Stretching zero-point energy of fumaronitrile

Consider the 7 bonds of fumaronitrile (SMILES N#C/C=C/C#N), leaving out all other motion: 1 and 2 are C–C (1.428 Å, a = 1.84 Å⁻¹); 3 is C–C (1.351 Å, a = 1.85 Å⁻¹); 4 and 5 are C–N (1.161 Å, a = 2.16 Å⁻¹); 6 and 7 are C–H (1.095 Å, a = 1.91 Å⁻¹). With Δrᵢ a bond's extension and aᵢ its Morse parameter, let xᵢ = aᵢΔrᵢ ∈ ℝ, pᵢ = −i∂/∂xᵢ and yᵢ = 1 − exp(−xᵢ). Wilson's kinetic matrix and B3LYP/def2-SVP force constants, rounded and without couplings under 0.4%, give symmetric matrices g and f. In cm⁻¹, H = p·gp + y·fy, with

p·gp = 9.51(p₁² + p₂²) + 9.62p₃² + 12.2(p₄² + p₅²) + 66.1(p₆² + p₇²) − 5.2(p₁p₃ + p₂p₃) − 11(p₁p₅ + p₂p₄) − 4.4(p₁p₆ + p₂p₇) − 5.1(p₃p₆ + p₃p₇),
y·fy = 45400(y₁² + y₂²) + 67800y₃² + 106000(y₄² + y₅²) + 38500(y₆² + y₇²) + 7000(y₁y₃ + y₂y₃) + 4700(y₁y₅ + y₂y₄) + 1500(y₁y₆ + y₂y₇) − 2600(y₃y₄ + y₃y₅) + 900(y₃y₆ + y₃y₇).

Bound its lowest eigenvalue E. All claims are about this model, not about experiment.

Bounds, including any figure marked "at least", are rounded outwards (lower ones down, upper ones up); within lower bounds, ε and d·η/2 are rounded up, and the bonds' energies down. The percentages below come from the printed numbers.

Uncoupled, each bond would be a Morse oscillator with energy √(gᵢᵢfᵢᵢ) − gᵢᵢ/4, in all 2·654.702 + 805.206 + 2·1134.140 + 2·1578.734 = 7540.358. Since |2gᵢⱼpᵢpⱼ| ≤ ε(gᵢᵢpᵢ² + gⱼⱼpⱼ²) for ε = |gᵢⱼ|/√(gᵢᵢgⱼⱼ), and likewise for f, paying for the cross terms leaves the shares (0.129, 0.129, 0.252, 0.489, 0.489, 0.81, 0.81) of the gᵢᵢ and (0.884, 0.884, 0.822, 0.95, 0.95, 0.973, 0.973) of the fᵢᵢ. So E ≥ 2·221.58 + 366.96 + 2·773.59 + 2·1402.83 = 5162.96, and with one quantum in bond 1 the next level is at least 5604.29.

Completing a square with any vector field F(x) gives p·gp ≥ div F − F·g⁻¹F. Take F = N(y − η) for a matrix N with diagonal d, so that div F = Σdᵢ(1 − yᵢ), and put η = f⁻¹d/2. What remains is a quadratic form, and

E ≥ tr N − d·η/2 whenever f − Nᵀg⁻¹N ⪰ 0.

For N = diag(282.9, 282.9, 411.9, 781.6, 781.6, 1446, 1446) that matrix has the pivots 32300, 32200, 44300, 26900, 25100, 3130, 2.19, and E ≥ 5432.9 − 31.15. The choice N = √(gf) makes the matrix vanish. Its trace is half the sum of the harmonic frequencies 915.2, 1077.4, 1653.1, 2367.8, 2371.0, 3190.6, 3198.6, which before their rounding is at least 7386.83. It has d = (597.31, 597.31, 781.50, 1112.20, 1112.20, 1593.16, 1593.16) and η = (0.00558, 0.00558, 0.00511, 0.00519, 0.00519, 0.0205, 0.0205), whose unrounded values give d·η/2 ≤ 43.80.

From above, take the product of exp(−bᵢ(1 − mᵢ)xᵢ + bᵢyᵢ), with b = (69.09, 69.09, 83.95, 93.21, 93.21, 24.13, 24.13) and means ⟨y⟩ = m = (0.00622, 0.00622, 0.00524, 0.00529, 0.00529, 0.0205, 0.0205). Its energy is 3748.08 (kinetic) + 3748.74 (variances) + 44.86 (m·fm). Ritz's method multiplies it by polynomials in y. Each distance below is to the best opposite bound, 7343.03 or 7343.57, relative to the anharmonic correction 43.80.

method | bound | distance | time
N diagonal | ≥ 5401.75 | 4430% | 30 ms
N on bonds that meet (23 entries) | ≥ 7229.2 | 261% | 40 ms
N full (49 entries) | ≥ 7343.03 | 1.2% | 20 ms
degree 0 (1 function) | ≤ 7541.7 | 454% | 40 ms
degree 2 (36 functions) | ≤ 7363.8 | 47% | 40 ms
degree 4 (330 functions) | ≤ 7345.7 | 6.1% | 60 ms
degree 6 (1716 functions) | ≤ 7343.78 | 1.7% | 100 ms
degree 8 (6435 functions) | ≤ 7343.57 | 1.2% | 400 ms

Temple's inequality cannot start, since 5604.29 is 1740 below the trial energy. So 7343.03 ≤ E ≤ 7343.57 for fumaronitrile, and the uncoupled value is too high by at least 190.

Forcing some entries of N to zero, and maximizing its trace again, shows what the 5 kinds of pair with the largest |NᵢⱼNⱼᵢ| are worth; the loss is the fall in the lower bound. Couplings are relative to the geometric mean of the diagonal, and the correlation of the y's is the Ritz state's.

pairs | bonds | in g | in f | correlation | loss
(1,5) (2,4) | C–C, C–N | −0.511 | 0.034 | −0.285 | 860
(1,3) (2,3) | C–C, C–C | −0.272 | 0.063 | −0.186 | 220
(3,6) (3,7) | C–C, C–H | −0.101 | 0.009 | −0.053 | 140
(1,6) (2,7) | C–C, C–H | −0.088 | 0.018 | −0.052 | 81
(3,4) (3,5) | C–C, C–N | 0 | −0.015 | −0.001 | 47

For other masses, recalculate the full N, and the Ritz value at degree 8 with b and m adapted to the new g. A deuteron on bond 6 makes g₆₆ = 35.61 and 6921.16 ≤ E ≤ 6921.70.

Gaps and ratios use the printed bounds unless stated. Intermediate decimals and uncertified values are each rounded from full precision. The final lower bound is that of the full N, kept to eight decimals.